The ¹I terms of f⁴ with a reversed quadrupole force: a test of Hund's first rule by pair counting

Four electrons occupy the 14 states of one l = 3 shell, without spin–orbit coupling. They interact with the Slater–Condon parameters F₂ = −10, F₄ = 9 and F₆ = 1 (F₂ = F²/225, F₄ = F⁴/1089, F₆ = F⁶/7361.64, and F⁰ is dropped). Bound E, the lowest of the three ¹I terms, and compare it with the term that Hund's rules pick.

Bounds are rounded outwards (lower ones down, upper ones up). Gaps and percentages come from the printed numbers.

H = Σ V_λ n_λ, where n_λ counts the pairs of orbital angular momentum λ, and the V_λ for λ = 0, 1, … are
¹S: 60 F₂ + 198 F₄ + 1716 F₆ = 2898
³P: 45 F₂ + 33 F₄ − 1287 F₆ = −1440
¹D: 19 F₂ − 99 F₄ + 715 F₆ = −366
³F: −10 F₂ − 33 F₄ − 286 F₆ = −483
¹G: −30 F₂ + 97 F₄ + 78 F₆ = 1251
³H: −25 F₂ − 51 F₄ − 13 F₆ = −222
¹I: 25 F₂ + 9 F₄ + F₆ = −168
Hund's term ⁵I occurs once and contains the determinant with m = 3, 2, 1, 0 up. That has n₁ = 3/7, n₃ = 5/3 and n₅ = 82/21, so E(⁵I) = −2289.

Minimizing ⟨H⟩ over mean n_λ ≥ 0, under conditions that every state obeys, bounds E from below. Of the 6 pairs, spin 0 makes Y = n₁ + n₃ + n₅ = S(S + 1)/2 + 3·4·2/8 = 3 triplets. L = 6 fixes X = 2 n₁ + 6 n₂ + 12 n₃ + 20 n₄ + 30 n₅ + 42 n₆ at 42 + 4·2·12 = 138. So E ≥ −4563, at n₁ = 39/14, n₅ = 3/14 and n₆ = 3. The squares of the charge and spin multipoles of rank k ≤ 6 can't be negative: G_k = 4 + 2 Σ R_k n_λ ≥ 0 and G′_k = 12 + 2 (Σ_(λ odd) − 3 Σ_(λ even)) R_k n_λ ≥ 0, with the 6j symbol R_k = 7(−1)^λ{3 3 λ; 3 3 k}. With v particles unpaired (the seniority), the quasi-spin Casimir gives n₀ = (4 − v)(12 − v)/28. The levels divide into 1 with v = 2 and 2 with v = 4, so n₀ ≤ 5/7.

Each step imposes the violated condition that raises the bound most.
1. G′₁ = 12 + (36 n₀ − 11 n₁ + 27 n₂ − 6 n₃ + 6 n₄ + 3 n₅ − 27 n₆)/6 is −6.5 there. Imposing G′₁ ≥ 0 gives E ≥ −3822, at n₁ = 117/56, n₂ = 13/24, n₅ = 51/56 and n₆ = 59/24. In its place, G₆ (which was −0.18) would give −4475.
Now all 12 hold. The linear program's multipliers give a certificate, in which no term after the first is negative in this sector. Using Σ n_λ = 6,
H = −3822 + 3297 n₀ + 522 n₃ + 1540 n₄ + 114 G′₁ − 216 (Y − 3) + 34 (X − 138) ≥ −3822.

The best ¹I vector in 14 determinants, with n_λ ≈ 0.02, 0.70, 0.49, 1.55, 0.55, 0.75, 1.94, gives E ≤ −1689. Its excess of 2133 over −3822 comes from the certificate's terms (multiplier times value in the unrounded state), led by 1540·0.552 for n₄ (39.9%), 522·1.55 for n₃ (37.9%), 114·3.66 for G′₁ (19.6%) and 3297·0.0167 for n₀ (2.6%). The linear program (1 ms) leaves a gap of 356% of 600, that vector's distance to ⁵I. For O cubic in the fermion operators, O†O + OO† ≥ 0 has no three-body part. These T1 and T2 conditions (80 ms) raise the bound to −3489 (gap 300%).
So −1200 ≤ E − E(⁵I) ≤ 600, with the lower bound from the run with T1 and T2, whose own certificate isn't printed. That leaves their order unproved.

Lower and upper bounds on the lowest term of each of these types, measured from ⁵I:
term | how many | linear program | + T1, T2 | at most
¹S | 2 | −2733 | −2403 | −1899
¹D | 4 | −2700 | −2262 | −1258
¹F | 1 | −2553 | −2089 | 1339
¹G | 4 | −2281 | −1857 | −745
¹H | 2 | −1941 | −1565 | −367
¹I | 3 | −1533 | −1200 | 600
¹K | 1 | −1057 | −691 | 2395
¹L | 2 | −513 | −19 | 1259
¹N | 1 | 779 | 1763 | 1765